Heat-bath dynamics of an Ising chain with a three-spin coupling

Each site of an infinite chain has a spin + or −. A configuration's weight has a factor 3 for each triple of consecutive spins whose product is + and 1/2 for each pair of equal neighbours. At rate 1 each site is redrawn given all the others. Bound the generator's gap Δ in equilibrium.

All bounds are rounded outwards (lower ones down, upper ones up), and net rates are rounded down. The percentage width comes from the printed bounds, as does the percentage after “at least”, which is rounded down.

Minus the generator is H = Σhᵢ, with projectors hᵢ = 1 − (conditional average over site i). In each context, with a dot for that site, the odds of +:− are
27:4 in ++·++
3:4 in ++·+− −+·++
1:3 in ++·−+ +−·++ −+·−− −−·+−
3:1 in ++·−− −−·++
1:27 in +−·+− −+·−+
4:3 in +−·−+
12:1 in +−·−− −−·−+
1:12 in −+·+−
108:1 in −−·−−

Path coupling gives Δ ≥ κ if a one-site difference between two copies always heals faster, by κ, than it spreads. It spreads to a neighbour at the difference of that neighbour's two flip rates. The worst contexts, one for each net rate:
context | healing rate | spreading rates at offsets −2,−1,1,2 | net
+++−·+−−− | 1 | 1/2, 77/124, 323/436, 1/2 | −1.37
+++−·+−++ | 1 | 1/2, 77/124, 323/364, 96/217 | −1.46
++−−·−−−+ | 1 | 1/2, 323/364, 323/436, 32/91 | −1.48
++−−·−−+− | 1 | 1/2, 323/364, 323/364, 3/14 | −271/182
++−−·−−++ | 1 | 1/2, 323/364, 323/364, 1/2 | −323/182
So it fails.

H² is H plus anticommutators, and only nearby ones can be negative. They obey {hᵢ,hⱼ} ≥ −c(hᵢ + hⱼ), with c the largest canonical correlation below 1 between the two sites, given the rest. The leading cases at each distance, one for each nonzero value:
context | joint weights | c²
++··++ | [[27,4], [4,12]] | 308²/(31·16·31·16) = 5929/15376
++··+− | [[27,36], [4,108]] | 2772²/(63·112·31·144) = 121/496
++··−+ | [[3,9], [4,3]] | 27²/(12·7·7·12) = 81/784
+−··−+ | [[4,108], [108,9]] | 11628²/(112·117·112·117) = 104329/132496
+−··−− | [[4,12], [108,1]] | 1292²/(16·109·112·13) = 104329/158704
−+··+− | [[3,4], [4,108]] | 308²/(7·112·7·112) = 121/784
−−··−− | [[36,108], [108,1]] | 11628²/(144·109·144·109) = 104329/190096
++·+·++ | [[81,12], [12,16]] | 1152²/(93·28·93·28) = 0.196
++·+·+− | [[27,36], [4,48]] | 1152²/(63·52·31·84) = 0.156
++·+·−− | [[27,9], [4,12]] | 288²/(36·16·31·21) = 48/217
++·−·++ | [[1,3], [3,1]] | 8²/(4·4·4·4) = 1/4
++·−·+− | [[1,27], [3,9]] | 72²/(28·12·4·36) = 3/28
++·−·−+ | [[4,3], [12,1]] | 32²/(7·13·16·4) = 16/91
+−·−·−+ | [[16,12], [12,1]] | 128²/(28·13·28·13) = 0.124
So c ≤ 323/364 and 1/2 at distances 1 and 2: H² ≥ (1 − 2Σc)H has coefficient −1.77 and fails.

The transfer matrix on ++, +−, −+, −− is [[3,2,0,0], [0,0,2,3], [1,6,0,0], [0,0,6,1]]/2. From 4x⁴ − 8x³ − 9x² − 32x + 64 = 0 its top eigenvalue is 3.037, with left vector (1, 3.366, 3.074, 1.990) and right (1, 1.537, 1.683, 1.990). Unrounded, these give P(+++) = 0.032, P(++−) = 0.033, P(+−+) = 0.122, P(+−−) = 0.216, P(−++) = 0.033, P(−+−) = 0.305, P(−−+) = 0.216, P(−−−) = 0.043.

Upper bounds. A test function Σₓe^(ikx)uₓ gives Δ ≤ f/S, its Dirichlet form over its variance, per site. Below, [w] is 1 where the string w occurs and 0 elsewhere. For u = [+−−+] at k = 2π/3, f sums probability × rate × |change|² over one direction of each move that contributes: ++(−→+)−+ 0.0177 × 1/4 × 1; ++(−→+)−−+ 0.00291 × 3/4 × 1; −+(−→+)−+ 0.163 × 1/28 × 1; −+(−→+)−−+ 0.0268 × 1/4 × 1; +−(−→+)++ 0.0177 × 1/4 × 1; +−(−→+)+− 0.163 × 1/28 × 1; +−(−→+)−−+ 0.00489 × 12/13 × 1; +−−(−→+)++ 0.00291 × 3/4 × 1; +−−(−→+)+− 0.0268 × 1/4 × 1; +−−(−→+)−+ 0.00489 × 12/13 × 1; +−−(−→+)−−+ 0.000806 × 108/109 × 4; +−−(−→+)−−− 0.000159 × 108/109 × 1; −−−(−→+)−−+ 0.000159 × 108/109 × 1. S is the Fourier sum of the covariances at all distances, and both come from unrounded values. The best few distinct bounds from each length of string, with k the best multiple of π/2 or π/3 for each u:
u | mean | covariance at distance 0, 1, … | k | S | f | Δ ≤
spin | −0.193 | 0.963, −0.389, −0.0342 | 2π/3 | 2.13 | 0.354 | 0.167
[+−] | 0.338 | 0.224, −0.114, −0.00430 | 2π/3 | 0.5201 | 0.1094 | 0.211
[−−] | 0.259 | 0.192, −0.0243, −0.0599 | 2π/3 | 0.479 | 0.0707 | 0.148
[+−−] | 0.216 | 0.169, −0.0467, −0.0467 | 2π/3 | 0.4586 | 0.08672 | 0.190
[−+−] | 0.305 | 0.212, −0.0930, 0.00620 | 2π/3 | 0.468 | 0.0735 | 0.158
[+−−+] | 0.181 | 0.148, −0.0326, −0.0326, 0.0544 | 2π/3 | 0.396 | 0.0508 | 0.129
Optimizing u on 3, 4, 5, 7, 9 sites (4, 8, 16, 64, 256 parameters, 0.6 s) gives Δ ≤ 0.0977, 0.0932, 0.0927, 0.0923, 0.0922 at k = 17π/24, 11π/16, 11π/16, 11π/16, 11π/16.

Lower bounds. Let εₘ be the least nonzero level of m consecutive terms with the worst fixed boundary. Terms more than 2 apart commute, so their products are ≥ 0, and ‖h‖ ≤ 1. Squaring the block and adding its translates, as Knabe did, then gives Δ ≥ (mεₘ − 2²)/(m − 2), which no length below makes positive. A semidefinite program also finds a γ for which H² − γH splits into positive m-term pieces and positive distant products, so Δ ≥ γ.
m | largest matrix | εₘ ≥ | that boundary | unknowns in the program | γ | seconds
3 | 8 | 0.1303 | +−…+− | 96 | 0.0497 | 0.08
4 | 16 | 0.1356 | +−…−− | 448 | 0.0746 | 0.2
5 | 32 | 0.1015 | +−…−+ | 1920 | 0.0818 | 2
6 | 64 | 0.1050 | +−…−+ | 7936 | 0.0864 | 81
7 | 128 | 0.1086 | +−…+− | – | not run | 0.2
8 | 256 | 0.0973 | +−…−+ | – | not run | 0.8

So 0.0864 ≤ Δ ≤ 0.0922, a width of 6.3% of the upper bound. The level ε₈ exceeds Δ by at least 5.5%.